The C4–C5 spin correlation in 2-thiouracil from energy bounds alone

2-Thiouracil, C₄H₄N₂OS, is the planar ring NH–C(S)–NH–C(O)–CH–CH, numbered 1 to 6 in that order, with S7 on C2 and O8 on C4. The ring atoms lie on a circle in the yz plane, with z pointing from its centre to N1 and numbers increasing from +z towards +y, and outside bonds are radial. It has N1–C2 = 1.37, C2–N3 = 1.37, N3–C4 = 1.40, C4–C5 = 1.47, C5–C6 = 1.36, C6–N1 = 1.37, C2–S7 = 1.67, C4–O8 = 1.22, N–H = 1.01 and C–H = 1.09 Å. Ĥ is the Coulomb Hamiltonian of 10 π electrons (56 more are frozen) in 8 orbitals: π₁² π₂² π₃² π₄² π₅² of Hartree–Fock (RHF) in cc-pVDZ, and the 3 virtual π combinations closest to the STO-3G space. Its rounded integrals define a finite-basis problem, not the continuum one. Energies are in mEh, with totals counted from E(RHF) = −735.139 Eh. The Fock levels are π₁ −659, π₂ −567 (33% on N1), π₃ −495 (32% on N3), π₄ −388, π₅ −329 (63% on S7), π₆ 166 (31% on C6), π₇ 187 (33% on C2) and π₈ 368 (31% on C4). Percentages are uncertified weights of orbitals on atoms and, below, of vectors in excitations i → a of the RHF determinant (only the largest are listed).

ψ is the lowest of 1176 ¹A′ states (in Cs), and A is the C4–C5 spin correlation, the scalar product of the π spins on the two atoms. Operators are projected on these states. Atomic orbitals are the valence STO-3G functions, projected on the active orbitals and Löwdin-orthogonalized. Enclose ⟨A⟩ in ψ from the concavity of the lowest energy of Ĥ + λA, using a sharp floor under the second level and these trial states, found anew at each λ in fixed orbitals: configuration interaction truncated by excitation rank. Bounds are rounded outwards. Widths are taken from the printed bounds; other table entries, intermediate steps and diagnostics use unrounded values.

As exceptions, the worked example's bounds on ⟨A⟩, its δ, each λ* and ratios quoted in the text come from the printed numbers. The Ritz bound U is rounded up, and Temple's L down.

The RHF value is −0.0412. A's spectrum lies between A₋ = −0.75 and A₊ = 0.25. With ψ as a trial state, the lowest ¹A′ level of Ĥ + λ(A + 0.04) obeys E₀(λ) ≤ E₀(0) + λ(⟨A⟩ + 0.04). So ⟨A⟩ is enclosed by a Ritz bound U ≥ E₀(0) and Temple's L = E − σ²/(β − E) ≤ E₀(±λ), where E and σ are a trial state's mean energy and spread. β is the second level (at λ = 0, 55% π₅ → π₆) rounded down, and is proved by an untimed Cholesky factorization after lifting the lowest state. λ is in mEh.

CISDT (466 functions) has U = −59.3. At λ = 200, L = −68.75 − 71.566²/(186 + 68.75) ≈ −88.9, so ⟨A⟩ ≥ −0.04 + (−88.9 + 59.3)/200 ≈ −0.19. At λ = −500, L = −84.45 − 81.130²/(183 + 84.45) ≈ −109.1, so ⟨A⟩ ≤ −0.04 + (−59.3 + 109.1)/500 ≈ 0.06.
λ | E | σ | β | L | ⟨A⟩
−2000 | −305.0 | 221 | −71 | −513.4 | ≤ 0.19
−1000 | −142.8 | 120 | 118 | −198.4 | ≤ 0.10
−500 | −84.5 | 81.1 | 183 | −109.1 | ≤ 0.06
−200 | −63.3 | 66.2 | 207 | −79.6 | ≤ 0.07
−100 | −60.0 | 63.8 | 211 | −75.1 | ≤ 0.12
0 | −59.4 | 63.5 | 211 | −74.4 | –
50 | −60.3 | 64.3 | 209 | −75.7 | ≥ −0.37
100 | −62.0 | 65.9 | 205 | −78.3 | ≥ −0.23
200 | −68.8 | 71.6 | 186 | −88.9 | ≥ −0.19
500 | −121.6 | 111 | 61 | −189.5 | ≥ −0.31
1000 | −326.7 | 213 | −222 | −760.4 | ≥ −0.75

Summed over excited states, the uncertified curvature −E₀″(0) is χ = 2×0.0424²/294 (47% π₅ → π₇) + 2×0.0525²/318 (52% π₄ → π₆) + 2×0.172²/396 (18% π₃ → π₆) + 2×0.0708²/548 (30% π₁ → π₇) + … ≈ 0.000348. If the uncertainty δ = U − L(0) = 15.1 and χ stayed constant, ±λ would give a width of 2δ/λ + χλ, which is least, 0.21, at λ* = √(30.2/0.000348) ≈ 290. Of the actual 0.25, rounding aside, about 52% comes from the errors of L, 42% from curvature and the rest from the error of U.

For each trial space, trying round λ in a range set by λ*, the excitation gap and A's spread, and with the width in units of 0.00828, the distance from RHF's −0.04122 to the uncertified true −0.04950:
trial | dimension | ms each | δ | λ* | best λ tried | lower | upper | width
RHF | 1 | <0.1 | 260 | 1200 | 200, −500 | A₋ | A₊ | 120
CISD | 136 | 1 | 18 | 320 | 200, −500 | −0.21 | 0.08 | 35
CISDT | 466 | 15 | 15 | 290 | 200, −500 | −0.19 | 0.06 | 30
CISDTQ | 901 | 120 | 0.32 | 43 | ±50 | −0.066 | −0.034 | 3.9
CISDTQ5 | 1126 | 210 | 0.19 | 33 | ±50 | −0.063 | −0.037 | 3.1

From CISDT to CISDTQ5, δ shrinks 79-fold and the width 9.6-fold. ⟨A⟩ is negative, as CISDTQ is the first to prove.